Completing the square for a quadratic-plus-quartic potential in three dimensions

(a) A particle in three dimensions has H = −∇² + V with V = r⁴/4 − r²/2 (ħ²/2m = 1). E₀ is its lowest energy with angular momentum ℓ = 2. Bound E₀ from below by factorizing H, and from above by a trial state.
(b) As in (a), with V = r⁴/4 − r².
(c) As in (a), with V = r⁴/4 − 9r².

Bounds are rounded outwards (lower ones down, upper ones up). Gaps, and the percentages by which bounds miss, come from the rounded numbers as printed.

(a) Writing ψ = r²Yf(r), with Y a spherical harmonic, makes f a radial function in 7 dimensions, with ∇²f = f″ + 6f′/r and weight r⁶.

For real W(r), integrating ‖f′ + Wf‖² by parts gives H = A†A + U, with A = d/dr + W and U = V + div W − W², where div W = W′ + 6W/r (it is enough to treat f that vanish near r = 0). As A†A ≥ 0, E₀ ≥ inf U, and a number lies under U if the difference can be written with no negative term.

With W = ar, U = r⁴/4 − (a² + 1/2)r² + 7a, and inf U is largest near a = 1.07. For W = r,
  div W = 7 and W² = r²
  U = r⁴/4 − 3r²/2 + 7
  U − 19/4 = r⁴/4 − 3r²/2 + 9/4 = (1/4)(r² − 3)² ≥ 0
so E₀ ≥ 19/4 = 4.75.

Upper bound. The mean energy of any trial state is at least E₀. The state f = e^(−ar²/2) has ⟨rⁿ⁺²⟩/⟨rⁿ⟩ = (n + 7)/(2a), and kinetic energy 7a/2. So ⟨H⟩ = 7a/2 + 63/(16a²) − 7/(4a), which has a minimum near a = 1.18, and a = 5/4 gives E₀ ≤ 35/8 + 63/25 − 7/5 = 1099/200 = 5.495.

A more flexible state does better. Take f = (1 + 3r²/4)φ with φ = e^(−13r²/16), so that f′/φ = −39r³/32 − r/8. Averaging over the normalized φ², ⟨rⁿ⁺²⟩/⟨rⁿ⟩ = 4(n + 7)/13, so ⟨r²⟩ = 28/13, ⟨r⁴⟩ = 1008/169, ⟨r⁶⟩ = 44352/2197 and ⟨r⁸⟩ = 177408/2197. Then
  norm = ⟨9r⁴/16 + 3r²/2 + 1⟩ = 567/169 + 42/13 + 1 = 1282/169
  kinetic = ⟨1521r⁶/1024 + 39r⁴/128 + r²/64⟩ = 6237/208 + 189/104 + 7/208 = 3311/104
  potential = ⟨9r⁸/64 + 3r⁶/32 − r⁴/2 − r²/2⟩ = 24948/2197 + 4158/2197 − 504/169 − 14/13 = 20188/2197
and E₀ ≤ (3311/104 + 20188/2197)/(1282/169) < 5.409.

So 4.750 ≤ E₀ ≤ 5.409, a gap of 12% of the height above the bottom of the well (5.65). Numerically (uncertified) E₀ ≈ 5.3976. On the same scale the lower bound misses it by 11%, and the upper bounds 5.495 and 5.409 by 1.7% and 0.20%. In the numerical state, ⟨A†A⟩ makes up 20% of E₀ − 19/4 and ⟨U − 19/4⟩ the other 80%.

(b) With W = ar, U = r⁴/4 − (a² + 1)r² + 7a, and inf U is largest near a = 0.934. For W = r,
  div W = 7 and W² = r²
  U = r⁴/4 − 2r² + 7
  U − 3 = r⁴/4 − 2r² + 4 = (1/4)(r² − 4)² ≥ 0
so E₀ ≥ 3.

Upper bound. The state f = e^(−ar²/2) has ⟨rⁿ⁺²⟩/⟨rⁿ⟩ = (n + 7)/(2a), and kinetic energy 7a/2. So ⟨H⟩ = 7a/2 + 63/(16a²) − 7/(2a), which has a minimum near a = 1.06, and a = 1 gives E₀ ≤ 7/2 + 63/16 − 7/2 = 63/16 < 3.938.

A more flexible state does better. Take f = (1 + r²)φ with φ = e^(−3r²/4), so that f′/φ = r/2 − 3r³/2. Averaging over the normalized φ², ⟨rⁿ⁺²⟩/⟨rⁿ⟩ = (n + 7)/3, so ⟨r²⟩ = 7/3, ⟨r⁴⟩ = 7, ⟨r⁶⟩ = 77/3 and ⟨r⁸⟩ = 1001/9. Then
  norm = ⟨r⁴ + 2r² + 1⟩ = 7 + 14/3 + 1 = 38/3
  kinetic = ⟨9r⁶/4 − 3r⁴/2 + r²/4⟩ = 231/4 − 21/2 + 7/12 = 287/6
  potential = ⟨r⁸/4 − r⁶/2 − 7r⁴/4 − r²⟩ = 1001/36 − 77/6 − 49/4 − 7/3 = 7/18
and E₀ ≤ (287/6 + 7/18)/(38/3) = 217/57 < 3.808.

So 3.000 ≤ E₀ ≤ 3.808, a gap of 17% of the height above the bottom of the well (4.79). Numerically (uncertified) E₀ ≈ 3.7878. On the same scale the lower bound misses it by 16%, and the upper bounds 3.938 and 3.808 by 3.1% and 0.42%. In the numerical state, ⟨A†A⟩ makes up 12% of E₀ − 3 and ⟨U − 3⟩ the other 88%.

(c) With W = ar², U = (1/4 − a²)r⁴ − 9r² + 8ar, and inf U is largest near a = 0.0520. For W = r²/30,
  div W = 4r/15 and W² = r⁴/900
  U = 56r⁴/225 − 9r² + 4r/15
  U + 12869/160 = 56r⁴/225 − 9r² + 4r/15 + 12869/160 = (r − 17/4)²(56r²/225 + 476r/225 + 33979/7650) + (172/3825)(r − 17/8)² ≥ 0
so E₀ ≥ −12869/160 > −80.432.

With W = br² + ar, U = (1/4 − b²)r⁴ − 2abr³ − (a² + 9)r² + 8br + 7a, and inf U is largest near a = −1.93 and b = 0.500. For W = r²/2 − 2r,
  div W = 4r − 14 and W² = r⁴/4 − 2r³ + 4r²
  U = 2r³ − 13r² + 4r − 14
  U + 627/8 = 2r³ − 13r² + 4r + 515/8 = (r − 25/6)²(2r + 101/30) + (3/10)(r − 40/9)² ≥ 0
so E₀ ≥ −627/8 = −78.375.

Upper bound. Take f = φ = r³⁴ e^(−21r²/20), so that f′/φ = 34/r − 21r/10. Averaging over the normalized φ², ⟨rⁿ⁺²⟩/⟨rⁿ⟩ = 5(n + 75)/21, so ⟨1/r²⟩ = 21/365, ⟨r²⟩ = 125/7 and ⟨r⁴⟩ = 6875/21. Then
  kinetic = ⟨441r²/100 − 714/5 + 1156/r²⟩ = 315/4 − 714/5 + 24276/365 = 3591/1460
  potential = ⟨r⁴/4 − 9r²⟩ = 6875/84 − 1125/7 = −6625/84
and E₀ ≤ 3591/1460 − 6625/84 < −76.409.

So −78.375 ≤ E₀ ≤ −76.409, a gap of 43% of the height above the bottom of the well (4.56). Numerically (uncertified) E₀ ≈ −76.4386. On the same scale the lower bounds −80.432 and −78.375 miss it by 88% and 42%, and the upper by 0.65%. In the numerical state, and for the last W, ⟨A†A⟩ makes up 23% of E₀ + 627/8 and ⟨U + 627/8⟩ the other 77%.